The order of the levels of a charge with two screening lengths

In the continuum in three dimensions, H = −½∇² + V(r) in atomic units, with V(r) = −(12e^(−r) + 10e^(−10r))/r. A level's label starts with its number of radial nodes plus ℓ + 1. In what order do the lowest levels come, and how short a proof does each step have?

Bounds are rounded outwards (lower ones down, upper ones up), and each staircase's heights away from the curve that it bounds, sometimes with an extra margin. Gaps between levels come from the printed numbers.

At a fixed energy ε, w = √r times the radial function obeys w″ = Qw in the variable ln r, with Q = (ℓ + ½)² + 2r²(V − ε). By Sturm's theorem its zeros count the sector's levels below ε, and raising Q can only remove zeros. So a staircase above Q can prove that one level is below ε, and a staircase below Q that the next is above. The table lists consecutive levels from a validated integration, with the running number of states, not counting spin. It then gives the gap to the next level, between the middles of their intervals and relative to the lower one's binding energy, a separating ε, and the fewest steps found for the two staircases, with at most 60 each and round radii.

level | E between | states | gap | ε | steps
1s | −157.1 and −157.0 | 1 | 90% | −58 | 5 + 4
2s | −15.77 and −15.76 | 2 | 26% | −12.9 | 29 + 24
2p | −11.71 and −11.70 | 5 | 81% | −7 | 7 + 7
3s | −2.191 and −2.190 | 6 | 41% | −1.7 | 44 + 25
3p | −1.300 and −1.299 | 9 | 73% | −0.6 | 14 + 10
3d | −0.3489 and −0.3488 | 14 | 90% | −0.2 | 20 + 23
4s | −0.03573 and −0.03572 | 15 | – | – | –

Three of these pairs of staircases are written out below. On a step of height ±k², let a be k times its length in ln r. Then y = w′/w becomes k(y + k tanh a)/(k + y tanh a) for +k², and k(y − k tan a)/(k + y tan a) for −k². A finite first step starts w at y = k, and the last step adds a zero if it's entered with y < −k. A wall is an infinitely high step, which starts w at zero or ends the count. Each row gives the radius where a step ends, its height (proved in interval arithmetic), a, the new y and the zeros so far. The proof itself uses unrounded a and y.

For 2p < −7, Q = 2.25 + 14r² − 24r e^(−r) − 20r e^(−10r), and a staircase above Q must give at least one zero:
r | height | a | y | zeros
0.07 | 2.26 | – | 1.503 | 0
0.13 | 0.06 | 0.1516 | 0.8007 | 0
0.2 | −0.96 | 0.4221 | 0.2639 | 0
0.49 | −1.66 | 1.155 | −1.811 | 0
0.7 | 0.76 | 0.3109 | −4.141 | 0
1.15 | 12.03 | 1.722 | 7.396 | 1
∞ | wall | – | – | 1

For 3s > −7, Q = 0.25 + 14r² − 24r e^(−r) − 20r e^(−10r), and a staircase below Q must give at most two zeros:
r | height | a | y | zeros
0.0044 | 0.06 | – | 0.2449 | 0
0.015 | −0.36 | 0.7359 | −0.2178 | 0
0.034 | −1.01 | 0.8224 | −1.696 | 0
0.14 | −3.09 | 2.488 | −0.2008 | 1
0.7 | −4.17 | 3.287 | −0.5062 | 2
0.96 | −1.25 | 0.3531 | −1.102 | 2
∞ | 4.32 | – | k ≈ 2.078 | 2

For 3p < −0.6, Q = 2.25 + 1.2r² − 24r e^(−r) − 20r e^(−10r), and a staircase above Q must give at least two zeros:
r | height | a | y | zeros
0.045 | 2.26 | – | 1.503 | 0
0.079 | 0.65 | 0.4537 | 1.030 | 0
0.115 | −0.21 | 0.1721 | 0.6833 | 0
0.155 | −0.92 | 0.2863 | 0.3315 | 0
0.205 | −1.56 | 0.3492 | −0.1125 | 0
0.27 | −2.23 | 0.4113 | −0.7897 | 0
0.6 | −2.97 | 1.376 | 7.198 | 1
1.05 | −5.24 | 1.281 | −0.04155 | 1
1.25 | −4.47 | 0.3686 | −0.8648 | 1
1.5 | −3.08 | 0.3200 | −1.729 | 1
1.8 | −1 | 0.1823 | −2.808 | 1
2.3 | 3.07 | 0.4295 | −5.975 | 1
4 | 19.7 | 2.456 | 4.904 | 2
∞ | wall | – | – | 2

For 3d > −0.6, Q = 6.25 + 1.2r² − 24r e^(−r) − 20r e^(−10r), and a staircase below Q must give no zeros:
r | height | a | y | zeros
0.215 | 1.64 | – | 1.281 | 0
0.31 | 0.62 | 0.2881 | 1.031 | 0
0.4 | −0.14 | 0.09537 | 0.7877 | 0
0.49 | −0.74 | 0.1746 | 0.5475 | 0
0.59 | −1.22 | 0.2051 | 0.2880 | 0
1.2 | −1.62 | 0.9036 | −1.032 | 0
1.45 | −0.7 | 0.1583 | −1.451 | 0
1.8 | 0.6 | 0.1675 | −1.918 | 0
2.45 | 2.99 | 0.5331 | −2.342 | 0
∞ | 8.37 | – | k ≈ 2.893 | 0

For 3d < −0.2, Q = 6.25 + 0.4r² − 24r e^(−r) − 20r e^(−10r), and a staircase above Q must give at least one zero:
r | height | a | y | zeros
0.13 | 6.26 | – | 2.502 | 0
0.215 | 2.81 | 0.8434 | 1.804 | 0
0.285 | 1.61 | 0.3576 | 1.505 | 0
0.35 | 0.81 | 0.1849 | 1.279 | 0
0.41 | 0.17 | 0.06524 | 1.086 | 0
0.47 | −0.34 | 0.07964 | 0.9050 | 0
0.53 | −0.79 | 0.1068 | 0.7301 | 0
0.59 | −1.17 | 0.1160 | 0.5600 | 0
0.66 | −1.49 | 0.1369 | 0.3686 | 0
0.76 | −1.78 | 0.1882 | 0.1087 | 0
1.1 | −2.05 | 0.5294 | −0.6980 | 0
1.25 | −1.72 | 0.1677 | −1.011 | 0
1.4 | −1.25 | 0.1267 | −1.304 | 0
1.55 | −0.68 | 0.08393 | −1.584 | 0
1.75 | 0.18 | 0.05149 | −1.933 | 0
2 | 1.36 | 0.1557 | −2.356 | 0
2.4 | 3.33 | 0.3327 | −3.023 | 0
3.1 | 6.75 | 0.6649 | −4.678 | 0
5.7 | 18.79 | 2.640 | 5.672 | 1
∞ | wall | – | – | 1

For 4s > −0.2, Q = 0.25 + 0.4r² − 24r e^(−r) − 20r e^(−10r), and a staircase below Q must give at most three zeros:
r | height | a | y | zeros
0.00225 | 0.15 | – | 0.3873 | 0
0.0051 | 0.03 | 0.1417 | 0.3131 | 0
0.0085 | −0.11 | 0.1694 | 0.2207 | 0
0.0125 | −0.27 | 0.2004 | 0.1060 | 0
0.017 | −0.44 | 0.2040 | −0.03017 | 0
0.0225 | −0.64 | 0.2242 | −0.2145 | 0
0.029 | −0.86 | 0.2353 | −0.4625 | 0
0.038 | −1.15 | 0.2899 | −0.8978 | 0
0.049 | −1.47 | 0.3082 | −1.680 | 0
0.065 | −1.89 | 0.3885 | −4.486 | 0
0.15 | −3.51 | 1.567 | 0.7914 | 1
0.19 | −4.08 | 0.4775 | −0.2109 | 1
0.24 | −4.7 | 0.5065 | −1.494 | 1
0.31 | −5.45 | 0.5975 | −5.461 | 1
0.6 | −7.54 | 1.813 | 0.6239 | 2
1.5 | −8.22 | 2.627 | 2.560 | 3
1.85 | −6.89 | 0.5505 | 0.5933 | 3
2.15 | −5.37 | 0.3483 | −0.2269 | 3
2.45 | −3.92 | 0.2586 | −0.7741 | 3
2.85 | −2.43 | 0.2357 | −1.304 | 3
3.4 | −0.46 | 0.1197 | −1.802 | 3
4.5 | 2.15 | 0.4110 | −2.362 | 3
∞ | 7.15 | – | k ≈ 2.674 | 3